Boundary terms in a cluster bound for the Hubbard model on the square lattice at n = 1

Spin-½ electrons move on an infinite two-dimensional lattice. The bond vectors, in the lattice basis, are (1,0), (0,1). Each site has four bonds.

  H = −Σ_bonds t T_ij + Σ_sites (U/2) q_i²,

with T_ij = Σ_σ (c†_iσ c_jσ + h.c.) and q_i = n_i − 1. Here t = 1 and U = 4. There is n = 1 electron per site, and e is the ground-state energy per site.

Take the cluster 01 02 10 11 12 21, with sites numbered 1 to 6 in that order. Sites are named by position, so 10 is the site at (1,0). Which equalities between the means of equivalent operators raise its lower bound on e most, once the weights of H's own terms are optimized?

Bounds are rounded outwards (lower ones down, upper ones up). Gaps and percentages come from the printed numbers.

Averaging a ground state over the lattice's symmetries keeps its energy and gives equivalent terms equal means. So if a cluster operator h has the same total coefficient, for each type of term, as one cell of H, then e = ⟨h⟩, which is at least the lowest level λ of h over all sectors of particle number and Sᶻ. Particle–hole symmetry makes a chemical potential unnecessary. A cluster's means refer to the lowest state of h, or to a mixture if there are several. The cluster has the bonds 12 14 25 34 45 46. Equal weights give
  h = −(1/3)(T_12 + T_14 + T_25 + T_34 + T_45 + T_46) + (1/3)(q_1² + q_2² + q_3² + q_4² + q_5² + q_6²),
and e ≥ −1.4263. The largest sector has 400 states. Some of the means that should agree are (uncertified)
  q_1² 0.244, q_2² 0.329, q_3² 0.205, q_4² 0.381;
  T_12 1.155, T_14 0.630, T_34 1.159.
The optimized weights round to
  h = −0.19(T_12 + T_25)/2 − (T_14 + T_45)/2 − 0.81(T_34 + T_46)/2 + 0.15(q_1² + q_5²)/2 + 0.14 q_2² + 0.04(q_3² + q_6²)/2 + 1.67 q_4².
With 0, 1, 2, … electrons the lowest levels are about 2.00, −0.08, −0.90, −1.09, −1.18, −1.221, −1.232, −1.221, −1.18, −1.09, −0.90, −0.08, 2.00. The proved minimum gives e ≥ −1.2324.

Upper bounds come from trial states. Uncorrelated sites, filled at random so as to minimize just the on-site terms, have energy 0. A Hartree–Fock state in a doubled cell (local spins up to 0.35, hardly any net spin) gives e ≤ −0.7969. Separate strips holding 7/8 of the bonds, in matrix-product states of bond dimension 120, give e ≤ −0.7624. A gap is the distance from a lower bound to −0.7969, relative to the energy 0.7969 gained over the uncorrelated sites.

If operators F and G are equivalent in the lattice, a multiple of F − G may be added to h, and the best one forces ⟨F⟩ = ⟨G⟩. Below, operators are averaged over the permutations generated by (1 5)(3 6). We write S_i for the spin at i, P_ij = c†_i↑ c†_i↓ c_j↓ c_j↑ + h.c., X_ij = Σ_σ (c†_iσ c_jσ + h.c.)(n_i,−σ − ½), Y_ij = Σ_σ (c†_iσ c_jσ + h.c.)(n_i,−σ − n_j,−σ)², S_ij = ½ c†_i σ c_j + h.c. (σ being the Pauli matrices) and R_kij = c†_k↑ c†_k↓ (c_i↓ c_j↑ + c_j↓ c_i↑) + h.c. For the five types of operator whose means disagree most, among simple ones on up to three orbitals, imposing just the most violated relation gives
  X_15 − X_42, with mean 0.187: e ≥ −1.1968;
  S_2·S_15 − S_4·S_36, with mean 0.150: e ≥ −1.2263;
  S_3·S_6 − S_2·S_4, with mean 0.120: e ≥ −1.2177;
  q_2 q_4 − q_3 q_6, with mean 0.106: e ≥ −1.2251;
  P_24 − P_36, with mean 0.106: e ≥ −1.2236.
Each step below makes such trials and keeps the best, reoptimizing all coefficients. An arrow is a translation, and ~ another symmetry.
step | F | G | their sites | ⟨F⟩, ⟨G⟩ before | both after | lower bound | its rise as a share of the starting gap
1 | X_15 | X_42 | 01 12 ~ 11 02 | 0.200, 0.013 | 0.062 | −1.1968 | 8.2%
2 | S_2·S_15 | S_4·S_36 | 02 01 12 → 11 10 21 | −0.111, −0.306 | −0.229 | −1.1814 | 3.5%
3 | S_3·S_6 | S_2·S_4 | 10 21 ~ 02 11 | 0.109, 0.040 | 0.051 | −1.1755 | 1.4%
4 | S_1·S_24 | S_4·S_36 | 01 02 11 ~ 11 10 21 | −0.185, −0.229 | −0.201 | −1.1721 | 0.8%
5 | S_3·S_56 | S_1·S_36 | 10 12 21 ~ 01 10 21 | 0.008, −0.050 | −0.036 | −1.1718 | 0.1%
6 | X_31 | X_24 | 10 01 ~ 02 11 | 0.060, −0.017 | −0.009 | −1.1706 | 0.3%
7 | q_3 q_6 | q_1 q_3 | 10 21 ~ 01 10 | −0.003, −0.064 | −0.004 | −1.1704 | 0.05%
8 | S_1·S_4 | S_3·S_4 | 01 11 ~ 10 11 | −0.138, −0.171 | −0.159 | −1.1660 | 1.0%
9 | S_4·S_15 | S_4·S_13 | 11 01 12 ~ 11 01 10 | −0.197, −0.216 | −0.204 | −1.1656 | 0.1%
10 | Y_34 | Y_12 | 10 11 → 01 02 | 0.622, 0.604 | 0.618 | −1.1653 | 0.1%
11 | R_315 | R_356 | 10 01 12 ~ 10 12 21 | 0.073, −0.012 | −0.005 | −1.1647 | 0.1%
12 | X_35 | X_16 | 10 12 ~ 01 21 | 0.016, −0.019 | 0.013 | −1.1647 | 0%
13 | q_3² T_14 | q_3² T_46 | 10 01 11 ~ 10 11 21 | 0.303, 0.290 | 0.299 | −1.1645 | 0.05%

At step 3 the largest mismatch, 0.101 between X_36 and X_31, would have gained 0.0007, against 0.0059 for the one kept.

Optimizing the weights of H's terms imposes 5 relations and gives −1.2324. Whole families add to that:
family | more relations | lower bound | share of that gap closed
+ q_k² S_i·S_j | 18 | −1.1826 | 11%
+ X_ij | 6 | −1.1923 | 9.2%
+ S_k·S_ij | 9 | −1.1969 | 8.2%
+ R_kij | 9 | −1.1974 | 8.0%
+ S_i·S_j | 5 | −1.1986 | 7.8%
+ q_k² T_ij | 9 | −1.1997 | 7.5%
+ P_ij | 5 | −1.2045 | 6.4%
+ q_i q_j | 5 | −1.2098 | 5.2%
+ q_k T_ij | 9 | −1.2108 | 5.0%
+ q_i² q_j² | 5 | −1.2262 | 1.4%
+ Y_ij | 2 | −1.2273 | 1.2%
+ the families on up to two orbitals together | 28 | −1.1712 | 14%
+ the families on up to three orbitals together | 82 | −1.1610 | 16%
The first eight families' largest mismatches at the optimized weights are q_1² S_4·S_5 0.006 against q_4² S_1·S_2 −0.053; X_15 0.200 against X_42 0.013; S_2·S_15 −0.118 against S_4·S_36 −0.268; R_124 0.205 against R_436 0.139; S_3·S_6 0.133 against S_2·S_4 0.013; q_4² T_12 0.254 against q_1² T_45 0.172; P_24 −0.002 against P_36 −0.108; q_2 q_4 −0.002 against q_3 q_6 −0.108.
The last row took 8 s from a warm start, and the 13 chosen relations reach 95% of its gain over their starting point.

The gap 0.3641 of the best bound splits among the terms of H by the difference of their uncertified means:
term | coefficient per site | mean in the bound | in the best trial state | part of the gap
q_i² | 2 | 0.334 | 0.261 | −0.146
T_ij | −2 | 0.915 | 0.660 | 0.510

Result: −1.1610 ≤ e ≤ −0.7969, a gap of 46%. The lower bound comes from adding the families on up to three orbitals together, by a separate certificate that is not shown.